Moment hierarchy for the spin-2 Heisenberg model on a bond-depleted diamond lattice, J = (1, 1, 1, 1)

Spins 2 sit on an infinite diamond lattice with 1/8 of its bonds removed. Its 3D cell has eight sites (A1 to A4, B1, B2, C1, C2), and C2(0,1,1) is C2 shifted by (0,1,1) cells. Each cell's 14 bonds form four symmetry classes:
class 1, J₁ = 1: A1–C1, A2–C2, A3–C1, A4–C2(0,1,1) (making three-site paths)
class 2, J₂ = 1: A1–B2(0,−1,0), A2–B1, A3–B2(0,0,1), A4–B1 (making three-site paths)
class 3, J₃ = 1: A1–A2, A1–A2(1,0,0), A3–A4, A3–A4(1,0,0) (making chains)
class 4, J₄ = 1: B1–B2, B1–B2(−1,0,0) (making chains)
H = Σ J Sᵢ·Sⱼ counts each bond once, with ħ = 1. Bound the ground-state energy per site, e.

Bounds and proved ranges are rounded outwards (lower ends down, upper ends up), and a tiny safety margin can shift even round values. Gaps and percentages come from the printed numbers.

Let c₁, c₂, c₃, c₄ be the means of ⟨S·S⟩ over each class. Then e = 0.5 c₁ + 0.5 c₂ + 0.5 c₃ + 0.25 c₄. Squares give a first bound. Their four-spin terms cancel by S×S = iS, and an unbonded pair is given its extreme S·S.
Let S be A1's spin, and L₁ the spin of C1, L₂ the spin of B2(0,−1,0) and L₃ the sum over A2, A2(1,0,0). For U = −6.1 S − 2L₁ − 1.2 L₂ − L₃ + iS×(L₁ + 0.6 L₂ + 0.5 L₃) and V = 12.1 + S·(L₁ + 0.6 L₂ + 0.5 L₃),
  0 ≤ U†·U + V² = 369.67 + 55.8 S·L₁ + 34.68 S·L₂ + 29.15 S·L₃ + 10L₁² + 12L₁·L₂ + 10L₁·L₃ + 3.6 L₂² + 6L₂·L₃ + 2.5 L₃².
On average S·L₁ = c₁, S·L₂ = c₂, S·L₃ = 2c₃, L₁² = 6, L₁·L₂ ≤ 4, L₁·L₃ ≤ 8, L₂² = 6, L₂·L₃ ≤ 8 and L₃² ≤ 20, so 55.8 c₁ + 34.68 c₂ + 58.3 c₃ ≥ −677.27.
Let S be B1's spin, and L₂ the sum over A2, A4 and L₄ the sum over B2, B2(−1,0,0). For U = −8.1 S − 1.6 L₂ − 2L₄ + iS×(0.8 L₂ + L₄) and V = 16.2 + S·(0.8 L₂ + L₄),
  0 ≤ U†·U + V² = 656.1 + 61.6 S·L₂ + 76S·L₄ + 6.4 L₂² + 16L₂·L₄ + 10L₄².
On average S·L₂ = 2c₂, S·L₄ = 2c₄, L₂² ≤ 20, L₂·L₄ ≤ 16 and L₄² ≤ 20, so 123.2 c₂ + 152c₄ ≥ −1240.1.
Let S be C1's spin, and L₁ the sum over A1, A3. For U = −5S − 2L₁ + iS×L₁ and V = 10 + S·L₁,
  0 ≤ U†·U + V² = 250 + 45S·L₁ + 10L₁².
On average S·L₁ = 2c₁ and L₁² ≤ 20, so 90c₁ ≥ −450.
Multiplying by 0.008576, 0.001644 and 1191/5000000 and adding gives e ≥ −7.95419 + R, with the remainder R = 0.00003 c₁ + 0.00005 c₂ + 0.00002 c₃ + 0.00012 c₄ (rounded away from zero). Since c₁ ≥ −6, c₂ ≥ −6, c₃ ≥ −6 and c₄ ≥ −6, R ≥ −0.00132. So e ≥ −7.9556.

Any state bounds e from above. These repeat a unit along the given cell vectors, perhaps with commuting or disjoint gates on top, so that interval arithmetic can evaluate them on the infinite lattice.
optimized unit | repeated by | e ≤
eight unentangled spins | (1,0,0) (0,1,0) (0,0,1) | −7 + 10⁻⁶
eight spins with 14 commuting gates exp(−iθSᶻSᶻ), one a bond, in local axes | (1,0,0) (0,1,0) (0,0,1) | −7.4961
two 6-site and one 4-site cluster | (2,0,0) (1,0,1) (0,1,0) | −7.2809
two 6-site and one 4-site cluster joined by seven 2-site gates | (1,0,0) (0,1,2) (0,1,0) | −7.4266

The matrix ⟨P†Q⟩ over any list of operators is positive semidefinite in every state. A ground state averaged over symmetries keeps its energy, so entries can be equated under translations and 8 point operations, and many vanish or coincide by spin symmetries and time reversal. Optimizing over the remaining entries, or moments, is a semidefinite program, whose dual certificate is verified in interval arithmetic. Lists are centred on A1, B1 and C1, with 1 included, and reach is the sum of an operator's sites' distances from the centre, in bonds. For example, with A1, C1, B2(0,−1,0) as sites 0 to 2, the matrix's real part, summed over components, includes
P \ Q | S₀ | S₁ | S₂ | iS₀×S₁ | iS₀×S₂
S₀ | 6 | c₁ | c₂ | −c₁ | −c₂
S₁ | c₁ | 6 | ⟨S₁·S₂⟩ | c₁ | 0
S₂ | c₂ | ⟨S₁·S₂⟩ | 6 | 0 | c₂
iS₀×S₁ | −c₁ | c₁ | 0 | 36 − c₁ − ⟨(S₀·S₁)²⟩ | 6⟨S₁·S₂⟩ − Re⟨(S₀·S₁)(S₀·S₂)⟩
iS₀×S₂ | −c₂ | 0 | c₂ | 6⟨S₁·S₂⟩ − Re⟨(S₀·S₁)(S₀·S₂)⟩ | 36 − c₂ − ⟨(S₀·S₂)²⟩

rung | operators added (how many at each centre) | moments | e ≥ | relative gap to −7.4961 | uncertified c₁, c₂, c₃, c₄ | seconds
1 | Sᵢ to reach 1 (5+5+3) | 12 | −10.5001 | 40% | −6.00, −6.00, −6.00, −6.00 | <0.1
2 | Sᵢ to reach 3 (34+41+25) | 146 | −10.5001 | 40% | −6.00, −6.00, −6.00, −6.00 | <0.1
3 | Sᵢ·Sⱼ on bonds to reach 5 (40+48+26) | 377 | −10.5001 | 40% | −6.00, −6.00, −6.00, −6.00 | 0.1
4 | Sᵢ×Sⱼ on bonds to reach 3 (14+16+8) | 485 | −7.7405 | 3.3% | −4.62, −4.35, −4.32, −4.38 | 0.2
5 | rank-2 SᵢSⱼ on bonds to reach 3 (14+16+8) | 485 | −7.7405 | 3.3% | −4.62, −4.35, −4.32, −4.38 | 0.3
6 | products of spins two steps apart to reach 2 (48+54+21) | 1147 | −7.6723 | 2.4% | −4.60, −4.31, −4.26, −4.35 | 0.8
7 | three-spin products to reach 2 (24+24+4) | 1304 | −7.6683 | 2.3% | −4.59, −4.31, −4.26, −4.35 | 1
8 | Sᵢ to reach 5 (128+140+100); Sᵢ×Sⱼ on bonds to reach 5 (40+48+26); rank-2 SᵢSⱼ on bonds to reach 5 (40+48+26) | 3885 | −7.6262 | 1.7% | −4.56, −4.28, −4.25, −4.32 | 18
Rank 2 is the symmetric traceless part of the tensor product, and pairs two steps apart get all three products. Three-spin products live on connected triples, as Sᵢ(Sⱼ·Sₖ) and Sᵢ·(Sⱼ×Sₖ). The levels of a two-arm star require 2c₃ ≥ −10, but rungs 1, 2 and 3 have −12.00, −12.00 and −12.00. Rung 4 has −8.64. Here and below, a list inherits the bound of any list that it contains, where that is higher than its own solve gave.

Starting from rung 7's −7.6683, each group of operators is either dropped or extended by one shell, and the extensions' gains were used to choose rung 8:
operators | e ≥ if dropped | next reach (how many) | moments | e ≥ if extended
Sᵢ | −7.8798 | 4 (70+80+52) | 2021 | −7.6421
Sᵢ·Sⱼ on bonds | −7.6941 | 7 (84+100+64) | 1990 | −7.6682
Sᵢ×Sⱼ on bonds | −7.7454 | 5 (40+48+26) | 2034 | −7.6437
rank-2 SᵢSⱼ on bonds | −7.6683 | 5 (40+48+26) | 2034 | −7.6683
products of spins two steps apart | −7.7070 | not run | – | –
three-spin products | −7.6723 | 3 (64+72+28) | 2066 | −7.6643
Dropping Sᵢ costs most, 0.2115 or 123% of that rung's gap. Of the extensions that were run, that of Sᵢ gains most, 0.0262 or 15% of that rung's gap. Adding Sᵢ×Sⱼ on bonds gained 2.7596 at first, but only 0.0771 of that is lost by dropping them now.

Rung 8 raises the −7.9556 worked out above to −7.6262, with a separate certificate that isn't printed. So −7.6262 ≤ e ≤ −7.4961, which is 0.4961 to 0.6262 below the unentangled state's −7. Quantum Monte Carlo on 1024 sites at temperature 1/20 gives an uncertified −7.5801 ± 0.0010, 35% of the way from the lower bound to the upper. Minimizing and maximizing a mean under rung 7 and e ≤ −7.4961 bounds it too.
symmetry-averaged mean | rung 8, uncertified | best trial state | proved range
c₁ | −4.563 | −4.431 | −4.917 to −3.977
c₂ | −4.283 | −4.230 | −4.737 to −3.595
c₃ | −4.246 | −4.202 | not run
c₄ | −4.319 | −4.259 | −4.721 to −3.401
S·S on A1–A3 (2 steps) | 3.745 | not run | ≥ 2.653
S·S on A1–B1 (2 steps) | 3.702 | not run | 2.870 to 3.981
S·S on A1–A4 (3 steps) | −3.632 | not run | −4.305 to −2.540
S·S on A1–B2 (3 steps) | −3.647 | not run | not run
S·S on A1–C2(0,0,1) (4 steps) | 3.599 | not run | not run

At other values of the spin S, rung 7 and a state with commuting gates, its repeating unit and angles chosen afresh for each row, give these bounds, beside the rung's uncertified means, all divided by S²:
S | e/S² ≥ | e/S² ≤ | relative gap | c₁ | c₂ | c₃ | c₄ | S·S on A1–A3
1/2 | −2.4982 | −2.2966 | 8.8% | −1.74 | −1.32 | −1.23 | −1.41 | 0.84
1 | −2.0987 | −2.0063 | 4.6% | −1.32 | −1.16 | −1.13 | −1.18 | 0.90
3/2 | −1.9761 | −1.9172 | 3.1% | −1.20 | −1.10 | −1.09 | −1.12 | 0.93
5/2 | −1.8825 | −1.8485 | 1.8% | −1.12 | −1.06 | −1.05 | −1.07 | 0.96
3 | −1.8597 | −1.8317 | 1.5% | −1.10 | −1.05 | −1.04 | −1.06 | 0.96